The scattering length of the tail 1/r⁷ + 1/r¹⁴ outside a hard core in the s wave, bounded by its Born series

In the continuum in three dimensions, H = −∇² + g v(r) (ħ = 1, mass ½), with v(r) = 1/r⁷ + 1/r¹⁴ outside a hard core at r = 1, where the wavefunction vanishes. At zero energy and ℓ = 0 the radial function R approaches 1 − a/r. How tightly do N Born terms confine a at g = −23 and g = 120, and what changes with ℓ = 1?

Bounds are rounded outwards (lower ones down, upper ones up), as is the limit on the eigenvalues x, but coefficients in formulas go to the nearest. Percentages, except shares of μ, come from the printed numbers.

Expand r R = Σ(−g)ⁿfₙ from the free solution f₀ = r − 1. Later orders are bounded and solve −fₙ₊₁″ = v fₙ with fₙ₊₁(1) = 0. Then a = 1 + m₀g − m₁g² + m₂g³ − …, with mₙ = fₙ₊₁(∞).

v f₀ = 1/r⁶ − 1/r⁷ + 1/r¹³ − 1/r¹⁴
f₁ = 51/2860 − 1/(20r⁴) + 1/(30r⁵) − 1/(132r¹¹) + 1/(156r¹²)
m₀ = 51/2860 ≈ 0.01783217
m₁ ≈ 0.0003713541, m₂ ≈ 9.155566×10⁻⁶, m₃ ≈ 2.317006×10⁻⁷, m₄ ≈ 5.894343×10⁻⁹, m₅ ≈ 1.501186×10⁻¹⁰, m₆ ≈ 3.824220×10⁻¹²

These are moments of a positive measure μ on the eigenvalues x of the Birman–Schwinger kernel K = √v (−∇²)⁻¹ √v, and a − 1 = ∫ g dμ/(1 + gx). Here Tr K = 31/780 ≈ 0.039744 and Tr K² = 29539/42664050 ≈ 0.00069236, which exceeds each x², so 0 < x < 1/38. For g > −38, Jensen's inequality for dμ shows that 1 + (51g/2860)/(1 + 0.0208250g) is below a for repulsion and above it for attraction. For x dμ it gives a ≤ 1 + 51g/2860 − 0.000371354g²/(1 + 0.0246545g). For (1 − 38x)dμ, whose mean is (m₁ − 38m₂)/(m₀ − 38m₁) ≈ 0.00630057, it gives a ≥ 1 + 0.00489195g/(1 + 0.00630057g) + 0.0129402g/(1 + g/38). With m₀m₂ − m₁² ≈ 2.5360×10⁻⁸, m₀m₃ − m₁m₂ ≈ 7.3177×10⁻¹⁰ and m₁m₃ − m₂² ≈ 2.2186×10⁻¹², the two-point Gauss rule sharpens the first formula to 1 + (51g/2860 + 0.000143202g²)/(1 + 0.0288555g + 0.0000874845g²). Decimals are shown rounded, while these formulas, the Born sums and the bounds use unrounded ones. The tables use such rules for N moments, fixing nodes at the ends of the range as needed (Radau, Lobatto), and gaps are relative to a − 1 as found by direct integration.

At g = −23 the sector has no bound state, since 23 < 38:
N | Born sum | lower | upper | gap
1 | 0.5899 | −0.040 | 0.590 | 72%
2 | 0.3934 | 0.092 | 0.213 | 14%
3 | 0.2820 | 0.114 | 0.137 | 2.6%
4 | 0.2172 | 0.1211 | 0.12603 | 0.56%
5 | 0.1792 | 0.12505 | 0.125589 | 0.062%
6 | 0.1570 | 0.125544 | 0.12557031 | 0.0030%
Direct integration (uncertified) gives 0.12556991, so the four-term sum misses by 10% and the Gauss rule by 0.053%.

At g = 120 the series diverges, its radius being below m₀/m₁ ≈ 48.02:
N | Born sum | lower | upper | gap
1 | 3.140 | 1.514 | 3.14 | 220%
2 | −2.208 | 1.611 | 1.854 | 33%
3 | 13.61 | 1.707 | 1.789 | 11%
4 | −34.43 | 1.7342 | 1.763 | 3.9%
5 | 112.2 | 1.7361 | 1.74067 | 0.62%
6 | −336.0 | 1.739693 | 1.74039 | 0.094%
7 | 1034 | 1.739713 | 1.7397711 | 0.0079%
Direct integration (uncertified) gives 1.7397644, so the upper bound has 81% of the slack at N = 4.

With ℓ = 1, R approaches r − a/r², r²R = Σ(−g)ⁿfₙ, f₀ = r³ − 1 and −fₙ₊₁″ + 2fₙ₊₁′/r = v fₙ with fₙ₊₁(1) = 0:
v f₀ = 1/r⁴ − 1/r⁷ + 1/r¹¹ − 1/r¹⁴
f₁ = 17/216 − 1/(10r²) + 1/(40r⁵) − 1/(108r⁹) + 1/(180r¹²)
m₀ = 17/216 ≈ 0.07870370
v f₁ = 17/(216r⁷) − 1/(10r⁹) + 1/(40r¹²) + 17/(216r¹⁴) − 59/(540r¹⁶) + 11/(360r¹⁹) − 1/(108r²³) + 1/(180r²⁶)
f₂ = 203531/257774400 − 17/(8640r⁵) + 1/(700r⁷) − 1/(5200r¹⁰) − 17/(38880r¹²) + 59/(128520r¹⁴) − 11/(122400r¹⁷) + 1/(54432r²¹) − 1/(116640r²⁴)
m₁ = 203531/257774400 ≈ 0.0007895703
m₂ ≈ 0.00001300622, m₃ ≈ 2.288594×10⁻⁷
Now Tr K = 11/360 ≈ 0.030556 and Tr K² = 90773/257774400 ≈ 0.00035214, so 0 < x < 1/53. For g > −53, 1 + 0.0430640g/(1 + 0.00271975g) + 0.0356397g/(1 + g/53) ≤ a ≤ 1 + 17g/216 − 0.000789570g²/(1 + 0.0164725g). At g = −23 that is −1.5048 ≤ a ≤ −1.482, around the integrated −1.49488, a gap of 0.91% instead of 2.6%. The Gauss rule 1 + (17g/216 + 0.000733064g²)/(1 + 0.0193464g + 0.0000288313g²) gives a ≤ −1.49418. Numerically, the largest x is 1/55.77 instead of 1/39.25, and its share of μ 50% instead of 78%.